Projected repulsion in Cr¹⁸⁺ at spin 1 or more

In atomic units and in the continuum, six electrons around a fixed charge 24 have H = Σ (pᵢ²/2 − 24/rᵢ) + Σ 1/rᵢⱼ, with 15 pairs. Bound the lowest energy E with 4 spins up and 2 down.

Final and intermediate bounds are rounded outwards (lower ones down, upper ones up). Gaps come from the printed bounds.

1. Bare shells. Without repulsion, E ≥ −288·(2 + 4/4) = −864, and the next bare level is 40 higher.

2. One projection. By convexity and Σ rᵢⱼ² ≤ 6Σ rᵢ², the repulsion V is at least 15^(3/2)/√(6Σ rᵢ²). For nuclear charge Z, Z²⟨r²⟩ is 3, 42 and 30 in 1s, 2s and 2p, so the bare ground states have Z²⟨Σ rᵢ²⟩ ≤ 2·3 + 2·42 + 2·30 = 150. By Cauchy–Schwarz, V is at least their projector times a credit of 1/max⟨1/V⟩ (Bazley), which lifts them and leaves the next level in place. The credit is at least 24·15^(3/2)/√(6·150) ≥ 46.47, so E ≥ −864 + min(46.47, 40) = −824.

3. Projections pair by pair. By Cauchy–Schwarz, 1/r₁₂ is at least the inverse of r₁₂'s matrix on the pair states with n ≤ 2, and zero on the rest. In each block of spin, angular momentum and parity, the elements of Zr₁₂ between the configurations named are at most, in magnitude,
¹S (1s², 1s2s, 2s², 2p²): [2.19, 0.64, 0.05, 0.24; 0.64, 6.18, 0.28, 0.84; 0.05, 0.28, 8.47, 1.89; 0.24, 0.84, 1.89, 6.84]
¹Pᵒ (1s2p, 2s2p): [5.11, 0.12; 0.12, 6.73]
¹Dᵉ (2p²): [7.07]
³S (1s2s): [6.27]
³Pᵉ (2p²): [7.22]
³Pᵒ (1s2p, 2s2p): [5.39, 0.57; 0.57, 8.91]
Each matrix is below the diagonal of its row sums, whose largest values are 3.12 for 1s², 7.94 for 1s2s, 5.96 for 1s2p, 10.69 for 2s², 9.48 for 2s2p and 9.81 for 2p². Inverting, each such pair repels by at least Z over that number.

4. Occupation numbers. The pairs repel by at least 7.692 (1s²), 3.022 (1s2s), 4.026 (1s2p), 2.245 (2s²), 2.531 (2s2p) and 2.446 (2p²). Any electron outside n ≤ 2 has at least −32 and is given no repulsion. So H is at least a function of the 1s, 2s and 2p occupations, and E is at least its minimum over those that the spins allow. The four lowest of the 44 choices are
1s² 2s² 2p²: −2·288 − 4·72 + 7.692 + 4·3.022 + 4·4.026 + 2.245 + 4·2.531 + 2.446 ≥ −813.4
1s² 2s¹ 2p³: −2·288 − 4·72 + 7.692 + 2·3.022 + 6·4.026 + 3·2.531 + 3·2.446 ≥ −811.2
1s² 2p⁴: −2·288 − 4·72 + 7.692 + 8·4.026 + 6·2.446 ≥ −809.5
1s² 2s² 2p¹ with 1 at n ≥ 3: −2·288 − 3·72 − 32 + 7.692 + 4·3.022 + 2·4.026 + 2.245 + 2·2.531 ≥ −788.9
So E ≥ −813.4.

5. A determinant's repulsion. Fill 1s 2s 2p₁ 2p₀ with spin up and 1s 2s with spin down, all hydrogenic with charge ζ. In Slater integrals, ⟨V⟩ is
F⁰(1s,1s) + 4F⁰(1s,2p) + 4F⁰(1s,2s) + F⁰(2p,2p) + 4F⁰(2p,2s) + F⁰(2s,2s) − 0.2F²(2p,2p) − 2G⁰(1s,2s) − (2/3)G¹(1s,2p) − (2/3)G¹(2p,2s),
or ζ times 5/8 + 4·(59/243) + 4·(17/81) + 93/512 + 4·(83/512) + 77/512 − 0.2·(45/512) − 2·(16/729) − (2/3)(112/2187) − (2/3)(45/512) ≤ 3.26196.

6. The upper bound. ⟨H⟩ ≤ (3/2)ζ² − 68.73804ζ, and ζ ≈ 22.91 gives E ≤ −68.73804²/6 ≤ −787.4.

Result: −813.4 ≤ E ≤ −787.4. Relative to the trial energy's rise above step 1, 76.6, the gaps are 47.8% (one projection) and 33.9% (pair projections).

Second case. Projected repulsion in As²⁷⁺ at spin 1 or more. Six electrons around a fixed charge 33 have H = Σ (pᵢ²/2 − 33/rᵢ) + Σ 1/rᵢⱼ, with 15 pairs.

1. Bare shells. Without repulsion, E ≥ −(1089/2)·(2 + 4/4) = −1633.5, and the next bare level is 605/8 higher.

2. One projection. The credit is at least 33·15^(3/2)/√(6·150) ≥ 63.90, so E ≥ −3267/2 + min(63.90, 605/8) = −1569.6.

3. Projections pair by pair. As in the last case.

4. Occupation numbers. The pairs repel by at least 10.57 (1s²), 4.156 (1s2s), 5.536 (1s2p), 3.086 (2s²), 3.481 (2s2p) and 3.363 (2p²). Any electron outside n ≤ 2 has at least −121/2 and is given no repulsion. The four lowest of the 44 choices are
1s² 2s² 2p²: −2·(1089/2) − 4·(1089/8) + 10.57 + 4·4.156 + 4·5.536 + 3.086 + 4·3.481 + 3.363 ≥ −1563.8
1s² 2s¹ 2p³: −2·(1089/2) − 4·(1089/8) + 10.57 + 2·4.156 + 6·5.536 + 3·3.481 + 3·3.363 ≥ −1560.9
1s² 2p⁴: −2·(1089/2) − 4·(1089/8) + 10.57 + 8·5.536 + 6·3.363 ≥ −1558.5
1s² 2s² 2p¹ with 1 at n ≥ 3: −2·(1089/2) − 3·(1089/8) − 121/2 + 10.57 + 4·4.156 + 2·5.536 + 3.086 + 2·3.481 ≥ −1509.6
So E ≥ −1563.8.

5. A determinant's repulsion. As in the last case.

6. The upper bound. ⟨H⟩ ≤ (3/2)ζ² − 95.73804ζ, and ζ ≈ 31.91 gives E ≤ −95.73804²/6 ≤ −1527.6.

Result: −1563.8 ≤ E ≤ −1527.6. Relative to the trial energy's rise above step 1, 105.9, the gaps are 39.7% (one projection) and 34.2% (pair projections).

Third case. Projected repulsion in Tc³⁷⁺ at spin 1 or more. Six electrons around a fixed charge 43 have H = Σ (pᵢ²/2 − 43/rᵢ) + Σ 1/rᵢⱼ, with 15 pairs.

1. Bare shells. Without repulsion, E ≥ −(1849/2)·(2 + 4/4) = −2773.5, and the next bare level is 9245/72 higher.

2. One projection. The credit is at least 43·15^(3/2)/√(6·150) ≥ 83.26, so E ≥ −5547/2 + min(83.26, 9245/72) ≥ −2690.3.

3. Projections pair by pair. As in the last case.

4. Occupation numbers. The pairs repel by at least 13.78 (1s²), 5.415 (1s2s), 7.214 (1s2p), 4.022 (2s²), 4.535 (2s2p) and 4.383 (2p²). Any electron outside n ≤ 2 has at least −1849/18 and is given no repulsion. The four lowest of the 44 choices are
1s² 2s² 2p²: −2·(1849/2) − 4·(1849/8) + 13.78 + 4·5.415 + 4·7.214 + 4.022 + 4·4.535 + 4.383 ≥ −2682.7
1s² 2s¹ 2p³: −2·(1849/2) − 4·(1849/8) + 13.78 + 2·5.415 + 6·7.214 + 3·4.535 + 3·4.383 ≥ −2678.9
1s² 2p⁴: −2·(1849/2) − 4·(1849/8) + 13.78 + 8·7.214 + 6·4.383 ≥ −2675.8
1s² 2s² 2p¹ with 1 at n ≥ 3: −2·(1849/2) − 3·(1849/8) − 1849/18 + 13.78 + 4·5.415 + 2·7.214 + 4.022 + 2·4.535 ≥ −2582.2
So E ≥ −2682.7.

5. A determinant's repulsion. As in the last case.

6. The upper bound. ⟨H⟩ ≤ (3/2)ζ² − 125.73804ζ, and ζ ≈ 41.91 gives E ≤ −125.73804²/6 ≤ −2635.0.

Result: −2682.7 ≤ E ≤ −2635.0. Relative to the trial energy's rise above step 1, 138.5, the gaps are 39.9% (one projection) and 34.4% (pair projections).